How much charge puts PO²²⁺'s 2pπ level at −50?

An electron in ℝ³ has H = −½Δ − λ(15/r_A + 8/r_B) in atomic units, with A and B fixed 0.3 apart. 2pπ is the lowest level with axial angular momentum 1. We enclose the coupling λ at which its energy is −50.

Bounds are rounded outwards (lower ones down, upper ones up), and the denominator ⟨P·WP⟩ is rounded down. Gaps come from the printed bounds.

Put ξ = (r_A+r_B)/0.3, η = (r_B−r_A)/0.3 and ψ = (x+iy)e^(−1.5ξ)P(ξ,η), with AB along z. Times 2r_Ar_B, the equation becomes LP = λWP, with W = 6.9ξ + 2.1η ≥ 4.8 and
LP = −(ξ²−1)(P_ξξ − 3P_ξ) − 4ξ(P_ξ − 1.5P) − (1−η²)(P_ηη − 2.25P) + 4ηP_η.
L is symmetric for the weight [(ξ²−1)(1−η²)]e^(−3ξ), under which ξ and η are independent, with ⟨ξ⟩ = 7/4, ⟨ξ²⟩ = 10/3, ⟨ξ³⟩ = 251/36, ⟨ξ⁴⟩ = 145/9, ⟨η²⟩ = 1/5, ⟨η⁴⟩ = 3/35, ⟨η⁶⟩ = 1/21 and ⟨η⁸⟩ = 1/33.

λ is the lowest eigenvalue of this problem, and Temple's bound needs a floor ρ under the second. The values of 1/λ are the eigenvalues of the attraction relative to −½Δ + 50. For one charge Z they are (1/10)Z times 1/2 (once), 1/3, 1/4, …, from hydrogen's levels at m = 1. By Weyl's inequality, the sum's second is at most A's second plus B's first. So 1/λ₂ ≤ (3/2)(1/3) + (4/5)(1/2), and ρ = 10/9 will do. Adding the two top ones already gives λ ≥ 20/23.

L acts as
L(1) = 2.25 + 6ξ − 2.25η²,
L(η) = 6.25η + 6ξη − 2.25η³,
L(η²) = −2 + 12.25η² + 6ξη² − 2.25η⁴,
L(ξ) = −3 − 1.75ξ + 9ξ² − 2.25ξη²,
so P = 8 + ξ + 5η + 3η² has LP = 9 + 46.25ξ + 31.25η + 9ξ² + 30ξη + 18.75η² + 15.75ξη² − 11.25η³ − 6.75η⁴ and WP = 55.2ξ + 16.8η + 6.9ξ² + 36.6ξη + 10.5η² + 20.7ξη² + 6.3η³.
Then ⟨P·LP⟩/⟨P·WP⟩ ≈ 1439.52/1448.46, the mean, is between 0.9938 and 0.9939, so λ ≤ 0.9939. The residual f = LP − 0.99WP is
9 − 8.398ξ + 14.618η + 2.169ξ² − 6.234ξη + 8.355η² − 4.743ξη² − 17.487η³ − 6.75η⁴.
Averaged over η, f² is about 116.13 − 208.09ξ + 139.94ξ² − 40.546ξ³ + 4.7046ξ⁴, and its exact coefficients give ⟨f²⟩ ≤ 11.6. The variance is at most ⟨f²/W⟩/⟨P·WP⟩, and W ≥ 4.8 puts that under 11.6/(4.8×1448.46) ≤ 0.00167. Temple's bound, mean − variance/(ρ − mean), is λ ≥ 0.9938 − 0.00167/(10/9 − 0.9939) ≥ 0.979.

Goerisch's device recovers what W ≥ 4.8 wastes: for any polynomial w, ⟨f²/W⟩ ≤ 2⟨fw⟩ − ⟨Ww²⟩ + ⟨(f−Ww)²⟩/4.8. From 2.42 at w = 0, the best w of degrees (0,1) in ξ and η gives 1.64 (λ ≥ 0.9841), (1,2) gives 1.37 (λ ≥ 0.9857), (1,4) gives 0.990 (λ ≥ 0.9879), (2,6) gives 0.857 (λ ≥ 0.9887) and (4,8) gives 0.831 (λ ≥ 0.9889).

At w = 0, dropping any term but the 8 from 8 + ξ + 5η + 3η² leaves [0.83, 1.02] without 5η, [0.921, 0.998] without 3η² and [0.961, 0.995] without ξ.

Lehmann's method maximizes Temple's bound over all P of given degrees in ξ and η, still with ρ = 10/9. The small w has the same degrees as P, and the large w, which the gap refers to, one more in ξ and two more in η. Each row raises whichever degree turns out to help more.
degrees | λ ≥ (small w) | λ ≥ (large w) | λ ≤ | gap/λ | time
(0,0) | 0.765 | 0.905 | 1.019 | 11% | 2 ms
(0,1) | 0.903 | 0.955 | 1.000 | 4.5% | 3 ms
(0,2) | 0.963 | 0.980 | 0.995 | 1.5% | 4 ms
(1,2) | 0.9867 | 0.9899 | 0.9929 | 0.30% | 10 ms
(1,3) | 0.99121 | 0.99198 | 0.99268 | 0.071% | 20 ms
(2,3) | 0.99217 | 0.99242 | 0.99264 | 0.022% | 40 ms
(2,4) | 0.992511 | 0.992572 | 0.992630 | 0.0058% | 60 ms
(3,4) | 0.992602 | 0.992615 | 0.992627 | 0.0012% | 0.1 s
(4,4) | 0.9926145 | 0.9926211 | 0.9926265 | 0.00054% | 0.2 s

By scaling, charges 15 and 8 at the distance 0.3λ have the energy (−50)/λ². By the virial theorem, distance times energy falls as they part, so PO²²⁺ at 0.3 has 2pπ below (−50)/0.992627 ≤ −50.37.